Temple and Schur bounds for Ni₃Cu₂ as a trigonal bipyramid without equatorial bonds

Sites 1, 2, 3 are Ni²⁺ (s = 1); sites 4, 5 are Cu²⁺ (s = 1/2). H = Σ J Sᵢ·Sⱼ over 6 bonds (model values, cm⁻¹):
J = 45 on 2–5
J = 40 on 1–4, 1–5, 3–4, 3–5
J = 30 on 2–4
Bound E(S), the lowest energy of total spin S, and find the ground state's spin.

Bounds are rounded outwards (lower ones down, upper ones up), and the squared elements w and the terms of Schur's sum are rounded up. Errors and differences come from the printed numbers.

With S(…) summing spins, H is H₀ = 40 S(1,2,3)·S(4,5) plus V = −10 S₂·S₄ + 5 S₂·S₅. If S(1,3), S(1,2,3) and S(4,5) have spins a, b and c, H₀ has Kambe's levels ε = −20 b(b+1) − 20 c(c+1) + 20 S(S+1). Piece by piece,
  −10 S₂·S₄ ≥ −10×1×(1/2) = −5
  5 S₂·S₅ ≥ −5×(1/2)×(1 + 1) = −5
So V ≥ −5 − 5 = −10.

By Weyl, a sector's nth level is at least its nth ε − 10; ρ is this bound for n = 2. Its first Kambe state has ⟨H⟩ = η ≥ E, where each bond of V adds J × projection factors × the dot product of the groups it joins. V's squared elements w to other states follow from 6j symbols, and only nonzero ones are listed. Temple gives E ≥ η − Σw/(ρ − η) if η < ρ. The Schur complement gives E ≥ L if L < ρ and Σ w/(ε − 10 − L) ≤ η − L.

S = 2, 8 multiplets: (a, b, c) = (2, 3, 1) at ε = −160, (1, 2, 1) at −40, (2, 2, 1) at −40, (1, 2, 0) at 0, …
  η = −160 − 10×(1/3)×(1/2)×(−4) + 5×(1/3)×(1/2)×(−4) = −470/3, between −156.66667 and −156.66666, and ρ = −50.
  To (2, 2, 1) at −40: w = (−10 + 5)²×7/45 < 3.8889
  To (2, 2, 0) at 0: w = (−10 − 5)²×7/30 = 52.5
  Temple: E ≥ −156.66667 − 56.3889/106.66666 ≥ −157.196.
  Schur: L = −157.06 works, as 3.8889/107.06 + 52.5/147.06 ≤ 0.03633 + 0.357 = 0.39333 ≤ 0.39333.

S = 1, 9 multiplets: (a, b, c) = (1, 2, 1) at ε = −120, (2, 2, 1) at −120, (0, 1, 1) at −40, (1, 1, 1) at −40, …
  η = −120 − 10×(1/2)×(1/2)×(−3) + 5×(1/2)×(1/2)×(−3) = −116.25. The lowest ε is degenerate, so Weyl's E ≥ −130 stands.

Diagonalization certifies −157.03942 ≤ E(2) ≤ −157.03941. Errors from that upper end, relative to η − E ≈ −156.66666 + 157.03941 = 0.37275, with Schur and Ritz keeping the lowest Kambe states exactly:
  Weyl: ≥ −170 (3477%)
  Temple: ≥ −157.196 (42%)
  1 state: ≥ −157.06 (5.5%), ≤ −156.66666 (100%)
  3 states: ≥ −157.063 (6.3%), ≤ −156.699 (91%)
  5 states: ≥ −157.03944 (<0.01%), ≤ −157.03902 (0.10%)
Schur's bound holds at every size, but need not rise with it.
Second-order perturbation theory, −156.66666 − 3.8889/120 − 52.5/160 ≈ −157.027, is too high by 3.3% of η − E.

For other spins Weyl gives E(0) ≥ −90 from (0, 1, 1), E(3) ≥ −50 from (2, 3, 1), E(4) ≥ 110 from (2, 3, 1). So S = 2 is lowest, by between −130 + 157.03941 = 27.03941 and −116.25 + 157.03942 = 40.78942 cm⁻¹.